Periodic minorants for the fluxonium potential 0.125φ² − 10 cos φ − cos 2φ

A Josephson junction shunted by an inductor, at zero flux, has H = 4n² + V in units of its charging energy, with V = 0.125φ² − 10 cos φ − cos 2φ. Here n = −i d/dφ, and φ runs over the whole line. Bound the two lowest levels, E₀ and E₁.

Bounds, including those on π² and E₁ − E₀, are rounded outwards (lower ones down, upper ones up). Gaps come from the printed numbers.

Replacing the cosines by −11 leaves an oscillator of frequency √2, so E₀ ≥ −10.30 and E₁ ≥ −8.88. To do better, take a whole number M, put z = cos(φ/M), and keep the first J of the positive terms in φ² = M²[2(1 − z) + (1/3)(1 − z)² + (4/45)(1 − z)³ + …], for |φ| ≤ πM. Neumann cuts at ±πM only lower the levels, so in each parity the lesser of the inner level and the least V outside is a lower bound. With M = 4, V > 8.6 outside, as π² > 9.8, and J = 1 gives V ≥ −128z⁸ + 256z⁶ − 240z⁴ + 112z² − 4z − 7 inside. The inner problem's lowest even and odd states ψ have the sign of a factor G, so μₜ = ∫zᵗGψ dφ are moments of a positive measure (Handy and Bessis). Write (H − E)Gh(z) = GR, with primes for d/dz. Then ∫GRψ dφ = 0 is their recursion.
For E₀, with G = 1 and μ₀ = 1:
  R = (0.25z² − 0.25)h″ + 0.25zh′ + (−128z⁸ + 256z⁶ − 240z⁴ + 112z² − 4z − 7 − E)h
  −128μₜ₊₈ + 256μₜ₊₆ − 240μₜ₊₄ + 112μₜ₊₂ − 4μₜ₊₁ + [0.25(t² − 28) − E]μₜ − 0.25t(t − 1)μₜ₋₂ = 0
  μ₈ = (−7 − E − 4μ₁ + 112μ₂ − 240μ₄ + 256μ₆)/128
  μ₉ = (−27μ₁ − 4Eμ₁ − 16μ₂ + 448μ₃ − 960μ₅ + 1024μ₇)/512
  μ₁₀ = (−29 − 4E − 16μ₁ + 436μ₂ − 2Eμ₂ − 8μ₃ − 736μ₄ + 544μ₆)/256
At E = −7,
  h = z⁶ − 2z⁵ + 0.3z⁴ + 1.4z³ − 0.36z² − 0.61z + 0.27434
  h′ = 6z⁵ − 10z⁴ + 1.2z³ + 4.2z² − 0.72z − 0.61
  h″ = 30z⁴ − 40z³ + 3.6z² + 8.4z − 0.72
  R = −128z¹⁴ + 256z¹³ + 217.6z¹² − 691.2z¹¹ − 117.12z¹⁰ + 916.48z⁹ − 87.27552z⁸ − 720.16z⁷ + 207.23104z⁶ + 289.5z⁵ − 118.0616z⁴ − 53.73z³ + 31.90608z² − 3.34986z + 0.18
R is positive for −1 < z < 1. As h > 0 too, the local energy E + R/h exceeds E, and E₀ > −7 (Barta).
For E₁, with G = sin(φ/8) and μ₀ = 1:
  R = (0.25z² − 0.25)h″ + (0.5z + 0.25)h′ + (−128z⁸ + 256z⁶ − 240z⁴ + 112z² − 4z − 6.9375 − E)h
  −128μₜ₊₈ + 256μₜ₊₆ − 240μₜ₊₄ + 112μₜ₊₂ − 4μₜ₊₁ + [0.0625(4t² + 4t − 111) − E]μₜ + 0.25tμₜ₋₁ − 0.25t(t − 1)μₜ₋₂ = 0
  μ₈ = (−111 − 16E − 64μ₁ + 1792μ₂ − 3840μ₄ + 4096μ₆)/2048
  μ₉ = (4 − 103μ₁ − 16Eμ₁ − 64μ₂ + 1792μ₃ − 3840μ₅ + 4096μ₇)/2048
  μ₁₀ = (−230 − 32E − 120μ₁ + 3497μ₂ − 16Eμ₂ − 64μ₃ − 5888μ₄ + 4352μ₆)/2048
At E = −3,
  h = z⁸ − 0.4z⁷ − z⁶ + 0.3z⁵ + 0.5z⁴ − 0.105z³ − 0.12z² + 0.012z + 0.0156
  h′ = 8z⁷ − 2.8z⁶ − 6z⁵ + 1.5z⁴ + 2z³ − 0.315z² − 0.24z + 0.012
  h″ = 56z⁶ − 16.8z⁵ − 30z⁴ + 6z³ + 6z² − 0.63z − 0.24
  R = −128z¹⁶ + 51.2z¹⁵ + 384z¹⁴ − 140.8z¹³ − 560z¹² + 186.24z¹¹ + 495.36z¹⁰ − 149.216z⁹ − 249.0543z⁸ + 63.847z⁷ + 66.3311z⁶ − 12.87125z⁵ − 8.35775z⁴ + 0.9224375z³ + 0.41295z² − 0.00615z + 0.001575
R is positive for −1 < z < 1, with minimum 0.0016 at z ≈ 0.00728. Also h > 0, so E₁ > −3.

The table has the best bounds found for other M and J too, each with an exactly checked h. Diagonalization guides the choice of M, E and the highest moment, and the times leave out the lower orders run first. The gap is from E₀'s lower bound to its best upper bound, which is given below, relative to E₁ − E₀ ≈ 4.80.

M | J | highest moment in either parity | E₀ ≥ | E₁ ≥ | gap | seconds
4 | 1 | 40 | −6.12675 | −2.24 | 9.4×10⁻⁵ | 2
4 | 2 | 40 | −6.126311 | −1.60 | 2.2×10⁻⁶ | 2
5 | 1 | 48 | −6.12659 | −1.93 | 6.0×10⁻⁵ | 3
5 | 3 | 48 | −6.12630065 | −1.352 | 7.1×10⁻⁸ | 3
6 | 4 | 56 | −6.12630055 | −1.3245 | 5.0×10⁻⁸ | 8
7 | 8 | 64 | −6.12630051 | −1.3222840 | 4.2×10⁻⁸ | 15

For M = 5 and J = 3 the potential is (−36864z¹⁰ + 92160z⁸ − 80640z⁶ − 11520z⁵ + 28800z⁴ + 14380z³ − 3465z² − 4260z + 617)/72. Moments up to z¹², z¹⁶, z²⁰, z²⁴, z³², z⁴⁰ and z⁴⁸ give E₀ ≥ −8.4, −6.86, −6.33, −6.176, −6.1277, −6.126322 and −6.12630065.

From above, a Gaussian of variance v, and φ times it, have the energies
  1/v + 0.125v − 10 exp(−0.5v) − exp(−2v)
  3/v + 0.375v − 10(1 − v) exp(−0.5v) − (1 − 4v) exp(−2v)

oscillator states of each parity | v | E₀ ≤ | E₁ ≤
1 | 0.6 | −5.96 | 2.69
4 | 0.6 | −6.12581 | 2.56
12 | 0.6 | −6.12630029 | −1.08
45 | 1 | −6.12630031 | −1.3222824

So the best bounds put the transition energy E₁ − E₀ in [4.80401631, 4.80401811].